4-state Potts model on the square-octagon lattice, with J₁, J₂, J₃, J₄ and J₅

The infinite square-octagon lattice consists of the integer points (x, y) with exactly one coordinate divisible by 3, with metric R² = x² + y². Each site has one of 4 colours s, and H = Σ J δ(sᵢ, sⱼ), counting each pair once, with couplings labelled by symmetry class.

class | R² | example | pairs per site
1 | 1 | (1,0) to (2,0) | 1/2
2 | 2 | (1,0) to (0,1) | 1
3 | 4 | (−1,0) to (1,0) | 1/2
4 | 5 | (2,0) to (0,1) | 2
5 | 8 | (2,0) to (0,2) | 1

Bound the ground-state energy per site, E₀, for (J₁, J₂, J₃, J₄, J₅) = (5, 3, 2, −1, −1), (12, −1, 5, −1, 1), (3, 1, 3, 1, −2) and (5, 2, 1, 2, −2).

With spatial averages P = ⟨δ(sᵢ, sⱼ)⟩, the energy per site is E = (1/2)J₁P₁ + J₂P₂ + (1/2)J₃P₃ + 2J₄P₄ + J₅P₅. An inequality that holds in every state of a small cluster can be averaged over all the cluster's symmetry images. That makes it a linear constraint on these moments in any configuration, periodic or not. Below, a, b, c, … are the values on a cluster's sites, in order, and brackets give the classes of their pairs. Each step adds a constraint that the last optimum violates, and minimizes E again. The steps were picked from a wider search, with the final certificate known.

For (5, 3, 2, −1, −1), E = (5/2)P₁ + 3P₂ + P₃ − 2P₄ − P₅. Term by term, E ≥ −3 at the moments (P₁, P₂, P₃, P₄, P₅) = (0, 0, 0, 1, 1).
On the triangle a (−1,0), b (1,0), c (0,2) [ab in class 3; ac, bc in 4], weights 1, 1, −1 give ⟨Σ N²⟩ = 3 + 2P₃ − 4P₄ ≥ 1, or L₁ = 1 + P₃ − 2P₄ ≥ 0. Here N is the total weight of the sites of one colour, and 4 integers with a given sum have the least Σ N² when as equal as possible. It was −1 at the last optimum; now linear programming gives E ≥ −2 at (0, 0, 0, 1/2, 1).
On the triangle a (1,0), b (2,0), c (0,2) [ab in 1; ac in 4; bc in 5], weights 1, 1, −1 give ⟨Σ N²⟩ = 3 + 2P₁ − 2P₄ − 2P₅ ≥ 1, or L₂ = 1 + P₁ − P₄ − P₅ ≥ 0. It was −1/2; now E ≥ −3/2 at (0, 0, 0, 1/2, 1/2).
On a (0,−1), b (−2,0), c (1,0), d (0,1) [ac, cd in 2; ad in 3; ab, bd in 4; bc in a further class 6, with R² = 9], weights 1, −1, 1, 1 give ⟨Σ N²⟩ = 4 + 4P₂ + 2P₃ − 4P₄ − 2P₆ ≥ 1+1, or 1 + 2P₂ + P₃ − 2P₄ − P₆ ≥ 0. On a (−1,0), b (1,0), c (2,0), d (0,2) [bc in 1; ab in 3; ad, bd in 4; cd in 5; ac in 6], weights 1, 1, 1, −1 give ⟨Σ N²⟩ = 4 + 2P₁ + 2P₃ − 4P₄ − 2P₅ + 2P₆ ≥ 1+1, or 1 + P₁ + P₃ − 2P₄ − P₅ + P₆ ≥ 0. Adding these two cancels P₆ and leaves L₃ = 2 + P₁ + 2P₂ + 2P₃ − 4P₄ − P₅ ≥ 0. It was −1/2; now E ≥ −4/3 at (0, 0, 0, 1/3, 2/3).
On a (0,−2), b (−2,0), c (−1,0), d (1,0), e (2,0), f (0,1), g (0,2), with [ab] for δ(a, b), add these lines, whose means follow the arrows:
  3([bc] + [de]) + 2[fg] → 8P₁
  2([cf] + [df]) → 4P₂
  2[cd] → 2P₃
  −2([ac] + [ad] + [cg] + [dg]) → −8P₄
  −([ab] + [ae]) − 2([bg] + [eg]) → −6P₅
  [bd] + [ce] − 2[af] → 0, in class 6
Over 4⁷ states the least sum is −6, so L₄ = 3 + 4P₁ + 2P₂ + P₃ − 4P₄ − 3P₅ ≥ 0. It was −1/3; now E ≥ −5/4 at (0, 0, 0, 3/8, 1/2).
The certificate is E + 5/4 = (1/4)L₃ + (1/4)L₄ + (5/4)P₁ + 2P₂ + (1/4)P₃, in which no term is negative. From above, a search of periodic cells suggests colour 1 at (2,0), (0,1), (3,2), (−2,3), (1,3), (5,3), (0,5), (3,5); colour 2 at (0,−4), (2,−3), (0,−1), (3,−1), (−3,1), (−1,3), (4,3), (1,6); colour 3 at (1,−3), (−4,0), (−1,0), (4,0), (−3,2), (0,4), (3,4), (0,7); otherwise colour 4, with periods (6,6), (6,−6) (32-site cell). Per cell 0 of 16, 0 of 32, 0 of 16, 24 of 64 and 16 of 32 pairs are alike, which matches the optimum, so E₀ = −5/4.
Relative to the ordering energy (a uniformly random configuration’s energy minus this one’s), 7/8 + 5/4 = 17/8, the gap went 82%, 35%, 12%, 3.9%, 0, and dropping one constraint reopens it to 3.9% (L₃) or 3.9% (L₄). As P₅ = 1/2 + (1/2)L₃ − (1/2)L₄ + (3/2)P₁ − (1/2)P₃, any configuration within ε of E₀ has 1/2 − 2ε ≤ P₅ ≤ 1/2 + 2ε.

For (12, −1, 5, −1, 1), E = 6P₁ − P₂ + (5/2)P₃ − 2P₄ + P₅. With L₁ to L₄, E ≥ −2 at (0, 1, 0, 1/2, 0).
On (−1,0), (1,0), (0,1) [ac, bc in 2; ab in 3], weights 1, 1, −1 give ⟨Σ N²⟩ = 3 − 4P₂ + 2P₃ ≥ 1, or L₅ = 1 − 2P₂ + P₃ ≥ 0. It was −1; now E ≥ −3/2 at (0, 1/2, 0, 1/2, 0).
On a (0,−1), b (−2,0), c (−1,0), d (1,0), e (2,0), f (0,1), g (0,2), add:
  [bc] + [de] → 2P₁
  −([ac] + [ad] + [cf] + [df]) → −4P₂
  2([af] + [cd]) → 4P₃
  −([ab] + [ae] + [bf] + [cg] + [dg] + [ef]) → −6P₄
  [bg] + [eg] → 2P₅
Over 4⁷ states the least sum is −4, so L₆ = 2 + P₁ − 2P₂ + 2P₃ − 3P₄ + P₅ ≥ 0. It was −1/2; now E ≥ −5/4 at (0, 1/4, 0, 1/2, 0).
The certificate is E + 5/4 = (1/4)L₁ + (1/2)L₆ + (11/2)P₁ + (5/4)P₃ + (1/2)P₅. Take colour 1 at (1,0), (5,0), (0,1), (0,5); colour 2 at (0,−1), (2,0), (1,3), (0,4); otherwise colour 3, with periods (3,3), (−3,6) (12-site cell). Per cell 0 of 6, 3 of 12, 0 of 6, 12 of 24 and 0 of 12 pairs are alike, which matches the optimum, so E₀ = −5/4.
Relative to the ordering energy, 13/8 + 5/4 = 23/8, the gap went 26%, 8.7%, 0, and dropping one constraint reopens it to 1.2% (L₁) or 8.7% (L₆). For general couplings the multipliers are (3J₂ − 4J₄)/4 on L₁, −J₂/2 on L₆, (J₁ + J₂)/2 on P₁, (J₂ + 2J₃ + 4J₄)/4 on P₃ and (J₂ + 2J₅)/2 on P₅. Varying J₄ alone, the proof holds for −9/4 ≤ J₄ ≤ −3/4.

For (3, 1, 3, 1, −2), E = (3/2)P₁ + P₂ + (3/2)P₃ + 2P₄ − 2P₅. With L₁ to L₆, E ≥ −2 at (0, 0, 0, 0, 1).
On a (0,−1), b (−1,0), c (1,0), d (2,0), e (0,1), f (0,2) [cd, ef in 1; ab, ac, be, ce in 2; ae, bc in 3; ad, bf, cf, de in 4; df in 5; af, bd in 6], weights 1, 2, 1, −1, 1, 2 give ⟨Σ N²⟩ = 12 + 2P₁ + 12P₂ + 6P₃ + 8P₄ − 4P₅ ≥ 4+4+1+1, or L₇ = 1 + P₁ + 6P₂ + 3P₃ + 4P₄ − 2P₅ ≥ 0. It was −1; now E ≥ −11/6 at (0, 1/6, 0, 0, 1).
On (−2,0), (1,0), (0,2) [bc in 4; ac in 5; ab in 6], weights −1, 1, 1 give ⟨Σ N²⟩ = 3 + 2P₄ − 2P₅ − 2P₆ ≥ 1, or 1 + P₄ − P₅ − P₆ ≥ 0. On a (0,−1), b (−1,0), c (1,0), d (2,0), e (0,1) [cd in 1; ab, ac, be, ce in 2; ae, bc in 3; ad, de in 4; bd in 6], unit weights give ⟨Σ N²⟩ = 5 + 2P₁ + 8P₂ + 4P₃ + 4P₄ + 2P₆ ≥ 4+1+1+1, or −1 + P₁ + 4P₂ + 2P₃ + 2P₄ + P₆ ≥ 0. Adding these two cancels P₆ and leaves L₈ = P₁ + 4P₂ + 2P₃ + 3P₄ − P₅ ≥ 0. It was −1/3; now E ≥ −7/4 at (0, 1/4, 0, 0, 1).
The certificate is E + 7/4 = (1/4)L₈ + (5/4)P₁ + P₃ + (5/4)P₄ + (7/4)(1 − P₅). Take colour 1 where 6x + y ≡ 0, 1, 5, 10, 14, 15 mod 24; colour 2 for 4, 8, 9, 18, 19, 23; colour 3 for 6, 7, 11, 16, 20, 21; otherwise colour 4 (32-site cell). Per cell 0 of 16, 8 of 32, 0 of 16, 0 of 64 and 32 of 32 pairs are alike, which matches the optimum, so E₀ = −7/4.
Relative to the ordering energy, 1 + 7/4 = 11/4, the gap went 9.1%, 3.0%, 0, and dropping one constraint reopens it to 3.0% (L₈). The simpler choice of colour 1 where x − y ≡ 1, 5 mod 9; colour 2 for 4, 8; otherwise colour 3 (12-site cell) has moments (0, 1/2, 0, 0, 1), so the certificate's nonzero term is L₈ = 1, and it lies (1/4)·1 = 1/4 above the lower bound.

For (5, 2, 1, 2, −2), E = (5/2)P₁ + 2P₂ + (1/2)P₃ + 4P₄ − 2P₅. With L₁ to L₈, E ≥ −7/4 at (0, 0, 1/2, 0, 1).
The certificate is E + 7/4 = (1/4)L₈ + (9/4)P₁ + P₂ + (13/4)P₄ + (7/4)(1 − P₅). Take colour 1 where 2x + 3y ≡ 0, 2, 10 mod 12; colour 2 for 4, 6, 8; colour 3 for 7, 9, 11; otherwise colour 4 (16-site cell). Per cell 0 of 8, 0 of 16, 4 of 8, 0 of 32 and 16 of 16 pairs are alike, which matches the optimum, so E₀ = −7/4.
Relative to the ordering energy, 7/4 + 7/4 = 7/2, dropping one constraint reopens the gap to 2.4% (L₈). For general couplings the multipliers are J₃/4 on L₈, (2J₁ − J₃)/4 on P₁, J₂ − J₃ on P₂, (8J₄ − 3J₃)/4 on P₄ and (−J₃ − 4J₅)/4 on (1 − P₅). Varying J₃ alone, the proof holds for 0 ≤ J₃ ≤ 2. Below 0 the structure is beaten by colour 1 at (0,−1), (0,1), (2,3), (4,3); colour 2 at (2,0), (4,0), (0,2), (0,4); colour 3 at (3,−1), (3,1), (−1,3), (1,3); otherwise colour 4, with periods (6,0), (0,6) (16-site cell), with moments (0, 0, 1, 0, 1).

The searches whose results were kept took 0.5 s.